A renormalized lower bound for the spin-1 Heisenberg chain with a field along x and biquadratic exchange

Each site n ∈ ℤ has a spin Sₙ of length 1 (ħ = 1), and

H = Σₙ [Sₙ·Sₙ₊₁ − Sˣₙ − 0.5 (Sₙ·Sₙ₊₁)²].

Bound the ground-state energy per site, e, by consistent marginals that a matrix-product tensor compresses.

Bounds are rounded outwards (lower ones down, upper ones up). Gaps come from the printed numbers.

Take the matrix-product state with A(+) = [[2, 2], [−2, −2]], A(0) = [[0, 3], [3, 0]] and A(−) = [[−2, 2], [−2, 2]]. On the entries 11, 12, 22 of a symmetric M, its transfer map M → ΣAMAᵀ is [[8, 0, 17], [0, −7, 0], [17, 0, 8]], with leading eigenvalue 25. Contracting with the fixed point [[0.500, 0], [0, 0.500]] (shown rounded) on both sides gives ⟨Sₙ·Sₙ₊₁⟩ = −1.3312, ⟨Sˣₙ⟩ = 0.0000 and ⟨(Sₙ·Sₙ₊₁)²⟩ = 2.0000, so e ≤ −2.331. Bond dimension χ = 48 gives e ≤ −2.701. The best product state found has −2.084, which puts the correlation energy at about 0.617. Gaps to −2.701, in brackets below, are fractions of that.

Minimizing the energy over density matrices of a window whose left and right marginals agree gives e ≥ −4.00001 on 2 sites (211%), −2.946 on 3 (40%), −2.896 on 4 (32%) and −2.787 on 5 (14%), the last in 8 s.

Beyond four sites, keep only ω = (1⊗W⊗1)ρ(1⊗W⊗1)ᵀ, of side 9χ², where W sends the inner spins to the product of their matrices: ++ → [[0, 0], [0, 0]], +0 → [[6, 6], [−6, −6]], +− → [[−8, 8], [8, −8]], 0+ → [[−6, −6], [6, 6]], 00 → [[9, 0], [0, 9]], 0− → [[−6, 6], [−6, 6]], −+ → [[−8, −8], [−8, −8]], −0 → [[6, −6], [6, −6]], −− → [[0, 0], [0, 0]], and so on. If R and L multiply in one more spin's matrix on the right and on the left, the next length's ω′ ⪰ 0 has tr_right ω′ = (1⊗R)ω(1⊗R)ᵀ and tr_left ω′ = (L⊗1)ω(L⊗1)ᵀ. The state is also averaged over the rotation by π about x, which the four-site ρ must respect. The true state meets all these conditions whatever the tensor, so each entry below is a lower bound on e. A column ends when it stalls, closes the gap or grows costly.

sites | side of ρ | the tensor above | a χ = 3 tensor with energy −2.583
6 | 729 | −2.784 (13%), 0.2 s | −2.774 (12%), 2 s
8 | 6561 | −2.775 (12%), 0.4 s | −2.754 (8.6%), 3 s
12 | 3¹² | −2.775 (12%), 0.6 s | −2.745 (7.1%), 6 s
16 | 3¹⁶ | not run | −2.744 (7.0%), 14 s
24 | 3²⁴ | not run | −2.743 (6.8%), 24 s

Compression leaves a gap of 0.042 at best in this table, 2.0 times smaller than the 0.086 of five full sites. A random χ = 2 tensor gives −2.799 (16%) on 12 sites. Altogether −2.743 ≤ e ≤ −2.701. The lower bound comes from the table's entry for 24 sites and χ = 3, and the upper from the state with χ = 48, by separate certificates that are not printed.

uncertified mean | optimum on 24 sites, χ = 3 | a trial state of large χ
Sₙ·Sₙ₊₁ | −1.3315 | −1.3119
Sˣₙ | 0.0823 | 0.0901
(Sₙ·Sₙ₊₁)² | 2.6573 | 2.5999